The saturation field of a Heisenberg magnet on an infinite decorated chain of four sites per cell

Site i has spin sᵢ and spin vector Sᵢ (ħ = 1). H is the sum of h over all shifts of the site numbers by multiples of 4. When −BΣᵢ Sᵢᶻ is added, the fully polarized state is a ground state exactly when B ≥ B*. Enclose B* for
  (a) h = 3S₁·S₂ + S₁·S₃ + S₂·S₃ + 3S₂·S₅ + 2S₃·S₄ + 3S₃·S₈ + 3S₄·S₇, with all spins 1
  (b) h = S₁·S₂ + S₁·S₃ + S₂·S₃ + S₂·S₅ + S₃·S₄ + S₃·S₈ + S₄·S₇, with spin 5/2 on site 1; 1/2 on sites 2, 3 and 4
  (c) h = 3S₁·S₂ + S₁·S₃ + S₂·S₃ + 2S₂·S₅ + 2S₃·S₄ + 2S₃·S₈ + S₄·S₇, with spin 1 on sites 1, 2 and 4; 1/2 on site 3

Bounds are rounded outwards (lower ones down, upper ones up). Percentages come from the rounded numbers as printed.

(a) Put nᵢ = sᵢ − Sᵢᶻ ≥ 0 and let J be the couplings. Counted from the polarized state, the energy is Σ Jnᵢnⱼ + Σ (B − Σⱼ Jsⱼ)nᵢ plus the transverse exchange. With |A|² = A†A, that exchange is the cross part of W/2, where
  W = 3|S₂⁺ + S₅⁺|² + (1/6)|3S₃⁺ + 4S₄⁺|² + 3|S₃⁺ + S₈⁺|² + |S₄⁺ + S₇⁺|² + (1/6)|4S₄⁺ + 3S₇⁺|² + (1/3)|3S₁⁺ + 3S₂⁺ + S₃⁺|² + translates.
The rest of W is Σ κᵢSᵢ⁻Sᵢ⁺, and Sᵢ⁻Sᵢ⁺ = nᵢ(2sᵢ + 1 − nᵢ) ≤ 2sᵢnᵢ. Both W and Σ Jnᵢnⱼ are nonnegative and can be dropped. So no number of flips lowers the energy once B ≥ Σⱼ Jsⱼ + κᵢsᵢ at every site:
site | Σⱼ Jsⱼ | κᵢ | field
1 | 7 | 3 + 3 = 6 | 13
2 | 7 | 3 + 3 = 6 | 13
3 | 10 | 3/2 + 3 + 1 + 3/2 + 1/3 = 22/3 | 52/3
4 | 8 | 8/3 + 3 + 1 + 8/3 = 28/3 | 52/3
So B* ≤ 52/3.

One magnon, made by Σ uᵢSᵢ⁻, lowers the energy if B < Σ Jsᵢsⱼ(uᵢ − uⱼ)²/Σ sᵢuᵢ². With u = (0, 0, 7, −6) in every cell,
  B* ≥ [2·7² + 8·13²]/[7² + 6²] = 290/17 ≥ 17.0588.

Hence 17.0588 ≤ B* ≤ 17.3334, a gap of 1.6% of the lower bound.

(b) Now
  W = |S₂⁺ + S₅⁺|² + |S₃⁺ + S₄⁺|² + |S₃⁺ + S₈⁺|² + |S₄⁺ + S₇⁺|² + |S₁⁺ + S₂⁺ + S₃⁺|² + translates.
It is enough that B reach these fields:
site | Σⱼ Jsⱼ | κᵢ | field
1 | 3/2 | 1 + 1 = 2 | 13/2
2 | 11/2 | 1 + 1 = 2 | 13/2
3 | 9/2 | 1 + 1 + 1 + 1 = 4 | 13/2
4 | 3/2 | 1 + 1 + 1 = 3 | 3
So B* ≤ 13/2.

With u = (−1, 5, 0, 0) in every cell,
  B* ≥ [(5/2)·6² + (5/4)·1² + (1/4)·5²]/[(5/2)·1² + (1/2)·5²] = 13/2 = 6.5. The bounds meet, so B* = 13/2 = 6.5.

(c) Now
  W = 2|S₁⁺ + S₂⁺|² + 2|S₂⁺ + S₅⁺|² + 2|S₃⁺ + S₄⁺|² + 2|S₃⁺ + S₈⁺|² + |S₄⁺ + S₇⁺|² + |S₁⁺ + S₂⁺ + S₃⁺|² + translates.
It is enough that B reach these fields:
site | Σⱼ Jsⱼ | κᵢ | field
1 | 11/2 | 2 + 2 + 1 = 5 | 21/2
2 | 11/2 | 2 + 2 + 1 = 5 | 21/2
3 | 7 | 2 + 2 + 1 + 1 = 6 | 10
4 | 5/2 | 2 + 2 + 1 = 5 | 15/2
So B* ≤ 21/2.

With u = (1, −1, 0, 0) in every cell,
  B* ≥ [5·2² + 1²]/[2·1²] = 21/2 = 10.5. The bounds meet, so B* = 21/2 = 10.5.